The order of the low levels of HeH₅⁵⁺ (line, R = 2 bohr)

Two electrons move in the continuum around fixed nuclei: He, H(1), H(2), H(3), H(4) and H(5) lie on a line in that order, with spacing R, where R = 2. In atomic units Ĥ = h₁ + h₂ + 1/r₁₂, with h = −∇²/2 − 2/r_He − 1/r_H(1) − 1/r_H(2) − 1/r_H(3) − 1/r_H(4) − 1/r_H(5). Energies omit the nuclear repulsion, 4·1/2 + 2/2 + 3·1/4 + 2/4 + 2·1/6 + 2/6 + 1/8 + 2/8 + 2/10 ≈ 5.492. The point group is C∞v, of whose rotations about the z axis only multiples of 45° are used to sort the states. Levels are numbered 1¹Σ⁺, 2¹Σ⁺, … in each sector. How much of their order can be proved?

Bounds are rounded outwards (lower ones down, upper ones up). Gaps come from the printed numbers.

The states of h below −0.97 are counted by the eigenvalues above 1 of its Birman–Schwinger kernel. Expanding that in 3036 Sturmians, with a bound on the rest, shows that eigenvalue number 26 is at most 0.989, so there are only 25: 11×σ + 5×π + 2×δ. Gaussian orbitals |i⟩ approximate those, and 2×π + 3×σ more allow for correlation. Bounds on their residuals prove h ≥ Σ eᵢ|i⟩⟨i| − 0.97(1 − P), where P projects on all 32. These are the main ones used below, with their radius about the centre of charge, their mean inverse distance from each kind of centre (which shows where they sit) and their e:

orbital | √⟨r²⟩ | ⟨1/r_He⟩ | ⟨1/r_H(1)⟩ | ⟨1/r_H(2)⟩ | ⟨1/r_H(3)⟩ | ⟨1/r_H(4)⟩ | ⟨1/r_H(5)⟩ | e
1σ | 4.22 | 1.93 | 0.56 | 0.26 | 0.17 | 0.13 | 0.10 | −3.1720
2σ | 1.99 | 0.34 | 0.68 | 0.87 | 0.55 | 0.28 | 0.17 | −2.5037
3σ | 2.84 | 0.31 | 0.57 | 0.43 | 0.73 | 0.55 | 0.26 | −2.3077
4σ | 3.45 | 0.29 | 0.49 | 0.53 | 0.43 | 0.68 | 0.39 | −2.0747
5σ | 3.8 | 0.26 | 0.38 | 0.55 | 0.61 | 0.48 | 0.51 | −1.8073

Without repulsion a configuration has its bare energy, the sum of its e. A state with an electron outside P is only known to lie above −3.1720 − 0.97 = −4.1420, a ceiling on every bound from these orbitals. Bazley's projection restores part of the repulsion: by Cauchy–Schwarz, 1/r₁₂ is at least the operator that is (Q r₁₂ Q)⁻¹ on a set Q of configurations and 0 elsewhere, so that replacement lowers every level. Here Q holds all 1024 products, and the true Ĥ in the same space gives upper bounds (110 s). Each gap is relative to the level's distance below the one-electron ion at −3.171.

level | leading configuration (uncertified) | its bare energy | lower | upper | gap
1¹Σ⁺ | 1σ 2σ 74% | −3.1720 − 2.5037 = −5.6757 | −5.474 | −5.440 | 1.5%
1³Σ⁺ | 1σ 2σ 80% | −3.1720 − 2.5037 = −5.6757 | −5.426 | −5.422 | 0.18%
2¹Σ⁺ | 1σ 3σ 49% | −3.1720 − 2.3077 = −5.4797 | −5.386 | −5.325 | 2.8%
2³Σ⁺ | 1σ 3σ 63% | −3.1720 − 2.3077 = −5.4797 | −5.230 | −5.223 | 0.34%
3¹Σ⁺ | 1σ 4σ 50% | −3.1720 − 2.0747 = −5.2467 | −5.190 | −5.154 | 1.8%
3³Σ⁺ | 1σ 4σ 64% | −3.1720 − 2.0747 = −5.2467 | −4.999 | −4.990 | 0.49%
4¹Σ⁺ | 1σ 5σ 45% | −3.1720 − 1.8073 = −4.9793 | −4.952 | −4.920 | 1.8%
4³Σ⁺ | 1σ 5σ 74% | −3.1720 − 1.8073 = −4.9793 | −4.737 | −4.724 | 0.84%
5¹Σ⁺ | 1σ 5σ 40% | −3.1720 − 1.8073 = −4.9793 | −4.685 | −4.643 | 2.9%

The same calculation puts every other level at −4.583 or above, so exactly 5·1 + 4·3 = 17 states lie lower, counting each level's spin and spatial degeneracy. The proved order is 1¹Σ⁺ < 1³Σ⁺ < 2¹Σ⁺ < 2³Σ⁺ < 3¹Σ⁺ < 3³Σ⁺ < 4¹Σ⁺ < 4³Σ⁺ < 5¹Σ⁺.

Separate Temple–Lehmann bounds with correlated Gaussians narrow 1¹Σ⁺ to [−5.45090, −5.44395] and 1³Σ⁺ to [−5.42369, −5.42229].

Where one configuration makes up at least half of both a triplet and a singlet of the same symmetry, the best of these enclosures test Hund's rule. The means are those of the pure configuration in each spin:

configuration | levels | ⟨r₁₂⟩ | ⟨1/r₁₂⟩ | singlet − triplet | lower level
1σ 2σ | 1³Σ⁺, 1¹Σ⁺ | 3.92, 3.81 | 0.305, 0.362 | [−0.02861, −0.02026] | singlet
1σ 4σ | 3³Σ⁺, 3¹Σ⁺ | 5.79, 5.72 | 0.253, 0.304 | [−0.200, −0.155] | singlet